Extinction rate of two strains with mutation

Each site of an infinite chain is empty (0) or holds a particle (of strain A or B). Strings of adjacent sites change as follows:
A → 0 at rate 1
B → 0 at rate 1.5
A → B at rate 2
B → A at rate 2
A0 → AA and 0A → AA at rate 0.75 each
B0 → BB and 0B → BB at rate 0.5 each
AB → AA and BA → AA at rate 1 each
AB → 00 and BA → 00 at rate 0.75 each
Bound the gap α above the empty state: the supremum of the rates at which the mean particle number decays exponentially from every finite start.

Bounds are rounded outwards (lower ones down, upper ones up). The percentage width comes from the printed bounds.

Let [w] count the occurrences of a pattern w, with * for any site, and let a prime denote the expected rate of change. Empty sites can be eliminated, as in [A0] = [A] − [AA] − [AB]. Then
[A]′ = −1.5[A] + 2[B] − 1.5[AA] − 0.5[AB] − 0.5[BA]
[B]′ = 2[A] − 2.5[B] − 2.25[AB] − 2.25[BA] − [BB]
[AA]′ = 1.5[A] − 7.5[AA] + 2.25[AB] + 2.25[BA] + 1.5[A*A] − 1.5[AAA] − 0.75[AAB] + 0.5[ABA] − 0.75[BAA]
[AB]′ = 2[AA] − 8.25[AB] + 2[BB] + 1.25[A*B] − 1.25[AAB] − 1.75[ABA] − 0.25[ABB] − 0.75[BAB]
[BA]′ = 2[AA] − 8.25[BA] + 2[BB] − 1.75[ABA] + 1.25[B*A] − 1.25[BAA] − 0.75[BAB] − 0.25[BBA]
[BB]′ = [B] + 1.5[AB] + 1.5[BA] − 8[BB] − 1.75[ABB] + [B*B] − [BAB] − 1.75[BBA] − [BBB]

Lower bounds. These equations need not close. It is enough to find a combination F, at least a multiple of the particle number, with F′ ≤ −γF in every finite configuration; then α ≥ γ.
- F = 50[A] + 39[B] has F′ = 3[A] + 2.5[B] − 75[AA] − 112.75[AB] − 112.75[BA] − 39[BB]. On the configurations A, B, AA, AB, BA, BB, −F′/F is −0.06, −0.06, 0.69, 1.21, 1.21, 0.44. In general −F′ + 0.07F = 0.5[A] + 0.23[B] + 75[AA] + 112.75[AB] + 112.75[BA] + 39[BB] ≥ 0, which does not show decay.
- F = 100[A] + 84[B] − 46[AA] − 44[AB] − 41[BA] − 34[BB] = 49[A] + 50[B] + 41[0A] + 34[0B] + 10[A0] + 5[AA] has F′ = −51[A] − 44[B] + 25[AA] − 30.5[AB] − 55.25[BA] + 18[BB] − 69[A*A] − 55[A*B] + 69[AAA] + 89.5[AAB] + 125.75[ABA] + 70.5[ABB] − 51.25[B*A] − 34[B*B] + 85.75[BAA] + 97.75[BAB] + 69.75[BBA] + 34[BBB]. On the configurations A, B, AA, AB, BA, BB, −F′/F is 0.51, 0.52, 0.50, 0.90, 1.05, 0.52. In general −F′ − 0.48F = 0.08[A] + 2[B] + 0.82[0A] + 1.68[0B] + 2.1[A0] + 5.4[AB] + 34.5[0AB] + 41.25[0BA] + 69[A0A] + 55[A0B] + 15.5[AB0] + 51.25[B0A] + 34[B0B] + 34.5[BA0] + 5.25[BAB] + 22.75[BBA] ≥ 0, so α ≥ 0.48.

Upper bounds. Ending the process once its particles span more than 2 sites only speeds the decay. The shapes A, B, AA, AB, BA, BB then have the generator G = [[−4.5,2,1.5,0,0,0], [2,−4.5,0,0,0,1], [2,0,−7.5,2,2,0], [1.5,1,3,−9.5,0,2], [1.5,1,3,0,−9.5,2], [0,3,0,2,2,−8]]. The vector f = (38, 35, 33, 32, 32, 35) has −Gf = (51.5, 46.5, 43.5, 43, 43, 47) ≤ 1.36f, so α ≤ 1.36. Widths 1, 2, 3, 5, 7 with f optimized give 2.50, 1.34, 0.942, 0.705, 0.649 (the last in 2 s).

An F with F′ ≥ −γF likewise gives α ≤ γ. Linear programs over the patterns up to each length, verified in integers, give:
length | α ≥ | α ≤ | seconds
1 | fails (≈ −0.062) | 2.00 | 0.2
2 | 0.514 | 1.08 | 0.2
3 | 0.609 | 0.770 | 0.3
4 | 0.625 | 0.689 | 0.8
5 | 0.628 | 0.657 | 10

So 0.628 ≤ α ≤ 0.649, a width of 3.2% of the upper bound. Of the lengths tried, 2 is the first to prove exponential extinction.